Two qubits with ZZ coupling, and one mode with transverse coupling

With Pauli matrices X, Y, Z and an untruncated oscillator a, in units of a's quantum,
H = 0.5(Z₁ + Z₂) − 0.5Z₁Z₂ + a†a + 0.6(X₁ + X₂)(a + a†).
Bound the ground energy E from below, by sums of squares and by constraints on the ground state's moments.

Bounds are rounded outwards (lower ones down, upper ones up). Gaps and percentages come from the printed numbers, unless stated otherwise.

H is real and commutes with Z₁Z₂(−1)^(a†a) and the relabelling (2 → 1, 1 → 2). A Ritz state with up to 12 quanta gives E ≤ −1.9199818, which is S ≈ 0.420 below the uncoupled level at −1.500. Dropping the square A†A with A = 0.6(X₁ + X₂) + a leaves −0.72 + 0.5(Z₁ + Z₂) − 0.72X₁X₂ − 0.5Z₁Z₂, so E ≥ −2.4523, a gap of 1.3 S.

Any other squares A†A may be dropped too, if what remains acts on the qubits alone. Letting A combine a, a† and qubit operators of the same symmetry gives −1.9884, closing 87% of that gap. Further terms in A, the best pair first, with the runners-up in brackets:
X₁X₂a and X₁X₂a†: −1.9276, 99% closed (in their place, the pair with Z₁Z₂a would reach about −1.9470 and that with Y₁Y₂a −1.9546).

Pruned and rounded, such a certificate is H = R + Σ Qᵢⱼvᵢ†vⱼ, with Q positive semidefinite and given by its lower triangle:
v = (X₁ + X₂, i(Y₁ + Y₂), X₁Z₂ + Z₁X₂, a, a†, X₁X₂a, X₁X₂a†),
Q = [0.361; −0.125, 0.106; 0.125, 0.017, 0.106; 0.3, −0.104, 0.104, 0.322; 0, −0.104, −0.104, 0, 0.178; 0.3, −0.104, 0.104, 0.178, 0, 0.322; 0, 0.104, 0.104, 0, −0.178, 0, 0.178].
Expanding reproduces H's terms with oscillators, here up to adjoints and relabelling:
X₁a: 0.3 + 0.3 = 0.6
a†a: 0.322 + 0.178 + 0.322 + 0.178 = 1
iY₁a: 0.104 − 0.104 + 0.104 − 0.104 = 0
X₁Z₂a: 0.104 − 0.104 + 0.104 − 0.104 = 0
X₁X₂a†a: 2·0.178 − 2·0.178 = 0
What remains is R = −1.502 − 0.434X₁X₂ − 0.424Y₁Y₂ − 0.432Z₁Z₂, whose lowest eigenvalue gives E ≥ −1.944. This short version closes 95% of the first gap.

Allowing every A that is linear in the oscillator is the same as minimizing ⟨H⟩ over moments of degree 2 with all ⟨A†A⟩ ≥ 0, and gives −1.92050. An eigenstate also has ⟨[H, O]⟩ = 0, which that optimum violates. Of the most violated cases, these four gain most, with shares from unrounded bounds:
[H, X₁X₂a²] = −1.2(X₁a + X₂a) − 2X₁X₂a² + i(X₁Y₂a² + Y₁X₂a²) has the mean −0.0082. Imposed alone, it closes 1.4% of what is left.
[H, X₁a] = −0.6 − 0.6X₁X₂ − X₁a + iY₁a − iY₁Z₂a has the mean 0.0017. Imposed alone, it closes under 1% of what is left.
[H, iY₁Z₂a] = 0.6(Y₁Y₂ − Z₁Z₂) − X₁a + X₁Z₂a − iY₁Z₂a + 1.2(Y₁Y₂a² + Y₁Y₂a†a − Z₁Z₂a² − Z₁Z₂a†a) has the mean 0.0017. Imposed alone, it closes under 1% of what is left.
[H, X₁Z₂a] = −0.6Z₂ − 0.6iX₁Y₂ − iY₁a − X₁Z₂a + iY₁Z₂a − 1.2i(X₁Y₂a² + X₁Y₂a†a) has the mean 2.0e-4. Imposed alone, it closes under 1% of what is left.
A ground state has ⟨O†[H, O]⟩ ≥ 0 as well, since O cannot lower its energy. One case limits the fourth moment:
O = a²: ⟨1.2(X₁a†²a + X₂a†²a) + 2a†²a²⟩ ≤ 0.

In the table O runs over the products whose commutator fits the degree, and ⟨Oᵢ†[H, Oⱼ]⟩ is a positive matrix.
constraints | moments | lower bound | gap/S | time
degree 2: squares | 19 | −1.92050 | 0.0012 | 10 ms
and [H, O] | 19 | −1.92027 | 6.9e-4 | 10 ms
and O†[H, O] | 19 | −1.92027 | 6.9e-4 | 50 ms
degree 4: squares alone | 44 | −1.92050 | 0.0012 | 40 ms
and O†[H, O] for O = a² | 44 | −1.920054 | 1.7e-4 | 40 ms
and [H, O] | 44 | −1.920021 | 9.3e-5 | 30 ms
and O†[H, O] | 44 | −1.9199840* | 5.2e-6 | 0.2 s
*Proved, but the solver was too inaccurate to tell whether these constraints give more.
Squares of degree 4 alone gain nothing, as their quartic terms cannot cancel. The solver's residuals are bounded with the ground state's ‖aᵏψ‖ ≤ 1.2ᵏ, which follows from taking those powers for O. Maximizing ⟨H⟩ under the last row's constraints gives E ≤ −1.9199796 with no trial state.

With ⟨H⟩ held below the Ritz bound, the sixth row encloses these moments of the equal mixture of ground states:
moment | first row's optimum (uncertified) | proved
⟨Z₁⟩ | −0.706 | [−0.7049, −0.7045]
⟨Z₁Z₂⟩ | 0.615 | [0.6138, 0.6144]
⟨X₁a⟩ | −0.607 | [−0.6077, −0.6070]
⟨a²⟩ | 0.728 | [0.7284, 0.7292]
⟨a†a⟩ | 0.549 | [0.5490, 0.5499]